A donor in a flat parabolic dot and a perpendicular magnetic field

The confinement has ω_x = 1 and ω_y = 2, and B = 3 lies along z. In effective atomic units and without spin, H = ½(p + A)² + ½x² + 2y² − 1/r, with A = (−2y, x). Enclose E, the lowest level with even parity under (x, y) → (−x, −y), in the 2D continuum.

Bounds, including intermediate ones, are rounded outwards (lower ones down, upper ones up), and each ε up to which W ≥ 0 is proved is rounded down. Gaps and percentages come from the printed numbers.

Expanded, H = H₀ − 1/r with H₀ = ½p² + x² + 4y² + x p_y − 2y p_x. Its normal modes have Ω⁴ − 14Ω² + 4 = 0, or Ω = 0.5402 and 3.702. So its spectrum in the sector starts at E₀ ≈ 2.121.

By the diamagnetic inequality, 0.44(p + A)² − 1/r ≥ −2/0.88. The rest of H is at least 0.549, so E ≥ −1.724. Giving 0.245p² to the attraction puts its level n = 1/2 at −2/0.49. Then H₀ − 0.245p² has Ω⁴ − 9.1Ω² + 0.0016 = 0, or Ω = 0.013260 and 3.0166, so it's at least 1.514. Together, E ≥ −2.568. From above, the trial function e^(−λr) with n, m = 1/2, 0 has ⟨H⟩ = 0.5λ² − 2λ + 3.75/λ², and λ = 2.5 gives E ≤ −1.275.

To prove E ≥ ε, show that H − ε has no negative eigenvalue. For a share t of the kinetic energy, write H − ε = [t(p² + λ²)/2 − 1/r] + W. The bracket is diagonal in the Sturmians, which are Coulomb functions with the common exponent λ and ⟨1/r⟩ = 1. Its entries are tλn − 1, with n = radial nodes + |m| + ½, so only the first few are negative. If W ≥ 0, then W ≥ WP(PWP)⁻¹PW for any projector P (Aronszajn), and with P on a few Sturmians that leaves a finite matrix. For one function φ, with w = ⟨s, Wφ⟩ on each Sturmian s, the determinant changes sign, so that one negative eigenvalue is lifted, if ⟨φ, Wφ⟩ + Σw²/(tλn − 1) < 0. Sturmians left out of a table have w = 0.

Take t = 0.479, λ = 3.5 and ε = −1.406. Then H₀ − 0.2395p² has Ω⁴ − 9.21Ω² + 0.007056 = 0, or Ω = 0.027680 and 3.0347, so it's at least 1.5311. That is at least ε + tλ²/2 = 1.527875, so W ≥ 0. For the single Sturmian φ with n, m = 1/2, 0,
  Wφ = [0.91175/r − 4.719 + x² + 4y² + x p_y − 2y p_x]φ.
The table has each operator's element between s and φ at λ = 1. By scaling, w is their sum with the weights −4.719/3.5 ≈ −1.34829, 1/3.5³ ≈ 0.0233236, 4/3.5³ ≈ 0.0932945, 1/3.5 ≈ 0.285714 and −2/3.5 ≈ −0.571429, plus 0.91175 for s = φ.
s (n, m) | overlap | x² | y² | x p_y | y p_x | w | tλn − 1 | w²/(tλn − 1)
1/2, 0 | 1/2 | 3/8 | 3/8 | 0 | 0 | 0.28134 | −0.16175 | −0.48935
3/2, 0 | −1/2 | −9/8 | −9/8 | 0 | 0 | 0.54295 | 1.51475 | 0.19462
5/2, 0 | 0 | 9/8 | 9/8 | 0 | 0 | 0.13120 | 3.19125 | 0.0053939
5/2, 2 | 0 | 5√6/16 | −5√6/16 | √6/8 | √6/8 | −0.14104 | 3.19125 | 0.0062334
5/2, −2 | 0 | 5√6/16 | −5√6/16 | −√6/8 | −√6/8 | 0.033922 | 3.19125 | 3.61e-4
7/2, 0 | 0 | −3/8 | −3/8 | 0 | 0 | −0.043732 | 4.86775 | 3.93e-4
7/2, 2 | 0 | −√30/16 | √30/16 | 0 | 0 | 0.023953 | 4.86775 | 1.18e-4
7/2, −2 | 0 | −√30/16 | √30/16 | 0 | 0 | 0.023953 | 4.86775 | 1.18e-4
The last column and ⟨φ, Wφ⟩ = 0.28134 add up to −7.7e-4 < 0. That lifts the bracket's only negative entry, so E ≥ −1.406.

Now P takes all Sturmians with n ≤ N. The upper bound is Rayleigh–Ritz's in the same shells, with its own λ, and both are checked in interval arithmetic.
N | functions | λ | t | lower | upper | gap/binding | seconds, given λ
1/2 | 1 | 3.5 | 0.479 | −1.405 | −1.27 | 0.039 | 0.02
3/2 | 2 | 4 | 0.382 | −1.397 | −1.340 | 0.016 | 0.02
5/2 | 5 | 3.5 | 0.4766 | −1.38485 | −1.3778 | 0.0020 | 0.02
9/2 | 13 | 3.5 | 0.4765 | −1.38443 | −1.38390 | 1.5e-4 | 0.03
13/2 | 25 | 4 | 0.3815 | −1.384341 | −1.384298 | 1.2e-5 | 0.03
19/2 | 50 | 6 | 0.1834 | −1.38431123 | −1.38431063 | 1.7e-7 | 0.04
With E₀ ≈ 2.121320344, the binding energy obeys 3.50563097 ≤ E₀ − E ≤ 3.50563158, and relative gaps use its lower end. The earlier lower bounds fall short of the best upper one by 9.7% (diamagnetic inequality), 34% (shared kinetic energy) and 0.62% (one-function projection).

Perturbation theory from −2 adds 0.9375 at first order, and −0.9705 (|m| = 0) and −0.2336 (|m| = 2) at second order. Its total, −2.267, is below the best lower bound by 25% of the binding energy.

Keeping only the lowest angular momenta, at N = 13/2 and the same λ, with t searched afresh:
max abs(m) | its weight in ψ at N = 19/2 (uncertified) | lower | upper
0 | 0.99678 | −1.3885 | −1.352
2 | 0.00319 | −1.38442 | −1.38381
4 | 2.9e-5 | −1.384345 | −1.384290

At N = 13/2 and λ = 4, a small t leaves more Sturmians with tλn < 1, and a large t makes W ≥ 0 fail sooner:
t | 1/(tλ) | W ≥ 0 is proved up to ε = | lower
0.04 | 6.25 | 1.758 | −1.3891
0.1 | 2.50 | 1.212 | −1.38470
0.2 | 1.25 | 0.297 | −1.38445
0.3815 | 0.655 | −1.384 | −1.384341
0.44 | 0.568 | −1.933 | −1.933

The best Ritz function's moments (uncertified), with the first trial's in brackets, are ⟨1/r⟩ ≈ 4.75 (5.00), ⟨x²⟩ ≈ 0.115 (0.120), ⟨y²⟩ ≈ 0.0992 (0.120) and ⟨L_z⟩ ≈ 0.00595 (0).

Other levels, bounded the same way:
sector | level | lower | upper | level − E ≥ | ≤
odd m | 1 | 1.3671 | 1.3672 | 2.7514 | 2.7516

Varying B:
B | E₀ | binding at least | at most
1.05 | 1.589 | 3.1980 | 3.1981
2.1 | 1.831 | 3.3418 | 3.3419
3 | 2.121 | 3.5056 | 3.5057
4.2 | 2.581 | 3.7478 | 3.7480